Heat-bath dynamics of sequences of 4 letters with forbidden neighbours

Each site of an infinite chain holds one of a, b, c, d. There may be no string bb, cc, cd or da. All allowed configurations have equal weight. At rate 1 each site is redrawn given all the others. Bound the generator's gap Δ in equilibrium.

All bounds are rounded outwards (lower ones down, upper ones up). The percentage width comes from the printed bounds, as does the percentage after “at least”, which is rounded down.

Minus the generator is H = Σhᵢ, with projectors hᵢ = 1 − (conditional average over site i). In each context, with a dot for that site, the odds of a:b:c:d are
1:1:1:0 in a·a
1:0:1:1 in a·b b·b
1:1:0:1 in a·c a·d
1:0:1:0 in b·a
1:0:0:1 in b·c b·d
1:1:0:0 in c·a c·c c·d
0:1:1:0 in d·a
0:0:1:1 in d·b
0:1:0:1 in d·c d·d
Elsewhere its value is forced.
The moves connect all fillings of 2 or more sites, so only constants are invariant.

Path coupling gives Δ ≥ κ if a one-site difference between two copies always heals faster, by κ, than it spreads. The same update rule extends to forbidden configurations, so the copies may pass through those. The difference heals at rate 1, and spreads at the total variation by which it shifts a neighbour's law. When the site beyond is a, b, c, d, that is:
difference | left | right | worst total
a/b | 1/3, 1/3, 1/2, 1/2 | 1/3, 0, 1/3, 1/3 | 5/6
a/c | 1/3, 1/2, 0, 1/2 | 1/3, 2/3, 1/3, 1/3 | 7/6
a/d | 1/3, 1/2, 0, 1/2 | 1/3, 1/3, 1/3, 1/3 | 5/6
b/c | 1/3, 1/3, 1/2, 1/2 | 1/2, 2/3, 1/2, 1/2 | 7/6
b/d | 1/3, 1/3, 1/2, 1/2 | 1/2, 1/3, 1/2, 1/2 | 1
c/d | 0, 0, 0, 0 | 1/2, 1, 1/2, 1/2 | 1
So κ = 1 − 7/6 = −1/6, which fails.

On 2 free sites (in parentheses) between fixed ones, the slowest blocks of H are
a(aa,ac,ad,ba,bc,bd,ca,dc,dd)b: [[8,−2,−2,−2,0,0,−2,0,0], [−2,8,−2,0,−2,0,0,−2,0], [−2,−2,8,0,0,−2,0,0,−2], [−2,0,0,8,−2,−2,−2,0,0], [0,−2,0,−2,8,−2,0,−2,0], [0,0,−2,−2,−2,8,0,0,−2], [−2,0,0,−2,0,0,4,0,0], [0,−2,0,0,−2,0,0,7,−3], [0,0,−2,0,0,−2,0,−3,7]]/6, characteristic polynomial x(x − 1)³(x − 2)³(3x² − 6x + 2), eigenvalues 0, (3 − √3)/3, 1 (×3), (3 + √3)/3, 2 (×3)
b(aa,ab,ac,ca,cb,db,dc)a (and 2 more with this spectrum): [[7,−2,−2,−3,0,0,0], [−2,8,−2,0,−2,−2,0], [−2,−2,7,0,0,0,−3], [−3,0,0,6,−3,0,0], [0,−2,0,−3,7,−2,0], [0,−2,0,0,−2,7,−3], [0,0,−3,0,0,−3,6]]/6, eigenvalues 0, 1/2, 5/6, 7/6, 3/2, …
b(aa,ac,ad,ca,dc,dd)b (and 1 more with this spectrum): [[7,−2,−2,−3,0,0], [−2,7,−2,0,−3,0], [−2,−2,7,0,0,−3], [−3,0,0,3,0,0], [0,−3,0,0,6,−3], [0,0,−3,0,−3,6]]/6, characteristic polynomial x(x − 1)²(x − 2)(2x² − 4x + 1), eigenvalues 0, (2 − √2)/2, 1 (×2), (2 + √2)/2, 2

A short certificate, checked exactly, is M = 0.46{h₁,h₂} + 0.54{h₂,h₃} + {h₁,h₃} + ΣᵢΣ_P aᵢ(P) Pᵢ ≥ 0, where h = ΣP, with one projector P for each context:
context | a₁, a₂, a₃ | 1 − Σa
a·a | 0.17, 0.39, 0.2 | 0.24
a·b | 0.16, 0.3, 0.3 | 0.24
a·c | 0.06, 0.45, 0.25 | 0.24
a·d | 0.1, 0.4, 0.26 | 0.24
b·a | 0.2, 0.5, 0.06 | 0.24
b·b | 0.26, 0.31, 0.19 | 0.24
b·c | 0.21, 0.56, −0.01 | 0.24
b·d | 0.3, 0.45, 0.01 | 0.24
c·a | 0.08, 0.4, 0.28 | 0.24
c·c | 0.07, 0.45, 0.24 | 0.24
c·d | 0.12, 0.4, 0.24 | 0.24
d·a | 0.21, 0.35, 0.2 | 0.24
d·b | 0.26, 0.75, −0.25 | 0.24
d·c | 0.08, 0.45, 0.23 | 0.24
d·d | 0.1, 0.43, 0.23 | 0.24
The anticommutators have total weight 1 at each distance up to 2, as in H², and farther terms commute and have products ≥ 0. So the translates of M add up to at most H² − 0.24H, and Δ ≥ 0.24.

The transfer matrix on a, b, c, d is [[1,1,1,1], [1,0,1,1], [1,1,0,0], [0,1,1,1]]. From (x + 1)x²(x − 3) = 0 its top eigenvalue is 3, with left vector (1, 1, 1, 1) and right (12, 9, 7, 8). So P(aa) = 1/9, P(ab) = 1/12, P(ac) = 7/108, P(ad) = 2/27, P(ba) = 1/9, P(bc) = 7/108, P(bd) = 2/27, P(ca) = 1/9, P(cb) = 1/12, P(db) = 1/12, P(dc) = 7/108, P(dd) = 2/27.

Upper bounds. A test function Σₓe^(ikx)uₓ gives Δ ≤ f/S, its Dirichlet form over its variance, per site. Below, [w] is 1 where the string w occurs and 0 elsewhere. For u = [b] − [c] at k = π, f sums probability × rate × |change|² over one direction of each move that contributes: a(b→a) 1/12 × 1/3 × 1; a(c→a) 7/108 × 1/3 × 1; a(c→b)a 1/27 × 1/3 × 4; a(d→b)c 7/324 × 1/3 × 1; a(d→b)d 2/81 × 1/3 × 1; a(d→c)b 1/36 × 1/3 × 1; b(c→a)a 1/27 × 1/2 × 1; b(c→a)b 1/36 × 1/3 × 1; b(d→c)b 1/36 × 1/3 × 1; c(b→a) 1/12 × 1/2 × 1; d(c→b)a 1/27 × 1/2 × 4; d(d→b)c 7/324 × 1/2 × 1; d(d→b)d 2/81 × 1/2 × 1; d(d→c)b 1/36 × 1/2 × 1. S is the Fourier sum of the covariances at all distances. The best few distinct bounds from each length of string, with k the best multiple of π/2 or π/3 for each u:
u | mean | covariance at distance 0, 1, … | k | S | f | Δ ≤
[b] | 1/4 | 3/16, −1/16, 1/48 | π | 3/8 | 5/36 | 10/27
[c] | 7/36 | 203/1296, −49/1296, 7/1296 | π | 161/648 | 73/648 | 73/161
[b] − [c] | 1/18 | 143/324, −49/324, 17/324 | π | 73/81 | 203/648 | 203/584
[b] − [d] | 1/36 | 611/1296, −109/1296, 35/1296 | π | 467/648 | 223/648 | 223/467
[bc] | 7/108 | 707/11664, −49/11664, 35/11664 | π | 469/5832 | 71/972 | 426/469
[ca] | 1/9 | 8/81, −1/81, 0 | π | 10/81 | 67/648 | 67/80
Optimizing u on 2, 3, 4, 5 sites (8, 24, 72, 216 parameters, 0.2 s) gives Δ ≤ 0.335, 0.3225, 0.32178, 0.32171 at k = π.

Lower bounds. Let εₘ be the least nonzero level of m consecutive terms with the worst fixed boundary. Terms more than 1 apart commute, so their products are ≥ 0, and ‖h‖ ≤ 1. Squaring the block and adding its translates, as Knabe did, then gives Δ ≥ (mεₘ − 1)/(m − 1). Gosset and Mozgunov's weights j(m + 1 − j) on the terms give (35/32)(ε₅ − 1/7) at m = 5. More flexibly, a semidefinite program makes Σᵢⱼhᵢhⱼ/(m − |i − j|) − γΣhᵢ/m + Y⊗1 − 1⊗Y ≥ 0 on the block, where Y acts on the excited states of m − 1 terms, within each class of strings that they connect. Over all translates Y cancels and only distant products are missing, so H² ≥ γH and Δ ≥ γ.
m | largest matrix | εₘ ≥ | that boundary | Knabe | Gosset–Mozgunov | unknowns in Y | γ | seconds
2 | 9 | 0.2928 | b…b | none | none | 25 | 0.0927 | 0.08
3 | 27 | 0.3285 | d…b | none | 0.0395 | 327 | 0.301 | 0.2
4 | 81 | 0.3496 | b…b | 0.1328 | 0.178 | 3261 | 0.32113 | 12
5 | 243 | 0.3481 | d…a | 0.185 | 0.224 | – | not run | 0.4

What mattered at m = 3. Each version of that inequality is limited by a worst block state (uncertified), whose products at distance 0, 1, … add up to about the best γ, in units of its energy. With Y = 0 it has 1, 50, 49% of its energy on successive terms, whereas Y forces equal shares.
version | % of its energy in the leading contexts | products by distance | γ
Y = 0 | a·b: 35, a·a: 18, b·a: 16, b·b: 13, the rest: 18 | 1.0000, −0.9670, 0.0098 | 0.0428
no products beyond distance 1 | d·a: 25, a·a: 15, c·a: 13, d·d: 9, the rest: 38 | 1.000, −0.870 | 0.129
full | d·a: 27, a·a: 19, c·a: 8, d·d: 8, the rest: 38 | 1.000, −0.730, 0.032 | 0.301

So 0.32113 ≤ Δ ≤ 0.32171, a width of 0.18% of the upper bound. The level ε₅ exceeds Δ by at least 8.2%.